Error bounds on the C3–C4 π bond order in pentalene

Pentalene, C₈H₆, has the SMILES C1=CC2=CC=CC2=C1, whose order numbers its heavy atoms. It is held planar, with these (y, z) in Å and their images under (y, z) → (−y, −z): C1 (−0.07, 2.17), C2 (−1.18, 1.40), C3 (−0.73, 0), C4 (−1.14, −1.30). Hydrogens lie on the outer bisectors, with C–H = 1.09 Å. Ĥ is the Coulomb Hamiltonian of 8 π electrons (46 more are frozen) in 8 orbitals: π₁² π₂² π₃² π₄² of Hartree–Fock (RHF) in cc-pVDZ, and the 4 virtual π combinations closest to the STO-3G space. Its rounded integrals define a finite-basis problem, not the continuum one. Energies are in mEh, with totals counted from E(RHF) = −306.369 Eh. The Fock levels are π₁ −526 (21% each on C3 and C7), π₂ −411 (25% each on C1 and C5), π₃ −328 (24% each on C4 and C8), π₄ −273 (19% each on C1 and C5), π₅ 106 (21% each on C4 and C8), π₆ 315 (25% each on C1 and C5), π₇ 404 and π₈ 419 (32% each on C3 and C7). Percentages are uncertified weights of orbitals on atoms and, below, of vectors in excitations i → a of the RHF determinant (only the largest are listed).

ψ is the lowest of 900 ¹Ag states (in C₂h), and A is the C3–C4 π bond order, ½(u†v + v†u) summed over spin, for their atomic p_x orbitals u and v, averaged over its C₂h images. Operators are projected on these states. Atomic orbitals are the valence STO-3G functions, projected on the active orbitals and Löwdin-orthogonalized. Enclose ⟨A⟩ in ψ from the means E, a and standard deviations σ, Δ of Ĥ, A in trial states φ: configuration interaction truncated by excitation rank. A sharp floor under the second level may be used. Bounds are rounded outwards. Widths are taken from the printed bounds; other table entries, intermediate steps and diagnostics use unrounded values.

As an exception, ratios quoted in the text come from the printed numbers. Bounds on sin θ are rounded up, and the worst-case cos θ down.

The one-electron matrix of A has the rounded eigenvalues −0.25 (×2), 0 (×4), 0.25 (×2). Filling the unrounded ones from either end with 4 pairs gives A₋ = −1 ≤ A ≤ A₊ = 1. Shell by shell, RHF gives 2×0.1544 (π₁) − 2×0.0060 (π₂) + 2×0.2072 (π₃) + 2×0.0782 (π₄) ≈ 0.868. The determinant's Δ² = 2×0.0763² (π₂ → π₈) + 2×0.0686² (π₃ → π₈) + 2×0.0545² (π₁ → π₅) + 2×0.0524² (π₄ → π₅) + 2×0.0486² (π₃ → π₆) + 2×0.0350² (π₄ → π₇) + … ≈ 0.205², and its σ² = 277² is 8.0% π₂ π₄ → π₅ π₆, 6.6% π₂ π₄ → π₆ π₇ and 6.3% π₁ π₄ → π₅ π₇. The second ¹Ag level (60% π₄ → π₅), rounded down, is β = 58. A verified Cholesky factorization of Ĥ − β plus a rank-one term proves that only ψ lies below it (this step needs the whole matrix, and is not timed below).

Write ψ = φ cos θ + χ sin θ, with χ ⊥ φ. Any admixture of levels above β adds to the spread of φ's energy, so (Temple, Eckart) tan θ ≤ σ/(β − E), which for CISD is 111.8/(58 + 94.6): at worst, sin θ = 0.592 and cos θ = 0.8059. If B ⪰ 0 has mean b in φ, Cauchy–Schwarz gives ⟨B⟩ ≥ ⟨ψ|B|φ⟩²/b ≥ (b cos θ − Δ sin θ)²/b for a positive bracket (Weinhold). Here a = 0.826 and Δ = 0.2867. For B = A + 1 the bracket is 1.826×0.8059 − 0.2867×0.592 = 1.302, so ⟨A⟩ ≥ −1 + 1.302²/1.826 ≈ −0.07. For B = 1 − A the bracket is 0.174×0.8059 − 0.2867×0.592 = −0.029, which adds nothing to A₊.

The same steps for each trial state, with the milliseconds taken to find it, give:
φ | dimension | ms | E | σ | a | Δ | sin θ ≤ | lower | upper
RHF | 1 | <0.1 | 0.0 | 277 | 0.868 | 0.205 | 0.979 | −0.99 | A₊
CISD | 81 | 1 | −94.6 | 112 | 0.826 | 0.287 | 0.592 | −0.07 | A₊
CISDT | 289 | 7 | −95.7 | 108 | 0.825 | 0.288 | 0.575 | −0.04 | A₊
CISDTQ | 611 | 37 | −103.9 | 27.1 | 0.813 | 0.308 | 0.165 | 0.66 | 0.91
CISDTQ5 | 819 | 79 | −104.0 | 23.8 | 0.813 | 0.309 | 0.146 | 0.68 | 0.90
CISDTQ56 | 891 | 110 | −104.3 | 3.25 | 0.812 | 0.310 | 0.0201 | 0.798 | 0.825

The RHF value, 0.8676, is first excluded by CISDTQ56, and that proves that correlation in this space lowers ⟨A⟩ by 0.042 to 0.070. The width at CISDTQ56 is 49% of 0.0556, the distance from RHF's 0.8676 to the uncertified true 0.8120.

Diagonalization (uncertified) gives E₀ = −104.26 and ⟨A⟩ = 0.8120, and locates the slack. For some of the trial states, the table compares the bound on sin θ that an exact E₀ would allow with the true value, and then shows what the error χ is made of and how much it changes ⟨A⟩:
φ | E − E₀ | Eckart's √((E − E₀)/(β − E₀)) | true sin θ | χ | unsigned cosine of χ and (A − a)φ | linear term, sin 2θ ⟨χ, Aφ⟩ | ⟨A⟩ − a
CISD | 9.7 | 0.25 | 0.097 | 68% quadruples | 0.12 | −0.0065 | −0.014
CISDT | 8.6 | 0.23 | 0.088 | 83% quadruples | 0.15 | −0.0076 | −0.013
CISDTQ | 0.35 | 0.047 | 0.014 | 60% 6-fold excitations | 0.080 | −0.00067 | −0.00090
CISDTQ5 | 0.25 | 0.040 | 0.011 | 93% 6-fold excitations | 0.078 | −0.00053 | −0.00067
CISDTQ56 | 0.0035 | 0.0047 | 0.0011 | 53% 8-fold excitations | 0.016 | −1.1×10⁻⁵ | −1.3×10⁻⁵

At CISDT, the bound on sin θ is 6.5 times the truth: it allows for an error only 162 above E₀, while the root-mean-square excitation is 1230. For CISDT, (A − a)φ is 50% doubles and χ mainly quadruples, and taking the two as parallel overstates the linear term 6.7-fold.

With CISDTQ56's sin θ ≤ 0.0201, the same quantity at some other places (* averaged over equivalent places) is bounded too:
place | range | RHF | a | Δ | lower | upper
C1–C2* | [−1, 1] | 0.917 | 0.856 | 0.283 | 0.844 | 0.868
C2–C3* | [−1, 1] | 0.269 | 0.263 | 0.349 | 0.248 | 0.278
C4–C5* | [−1, 1] | 0.284 | 0.258 | 0.349 | 0.243 | 0.272
C3–C7 | [−1, 1] | 0.317 | 0.298 | 0.494 | 0.278 | 0.319

This proves the order {C4–C5, C2–C3, C3–C7} < C3–C4 < C1–C2.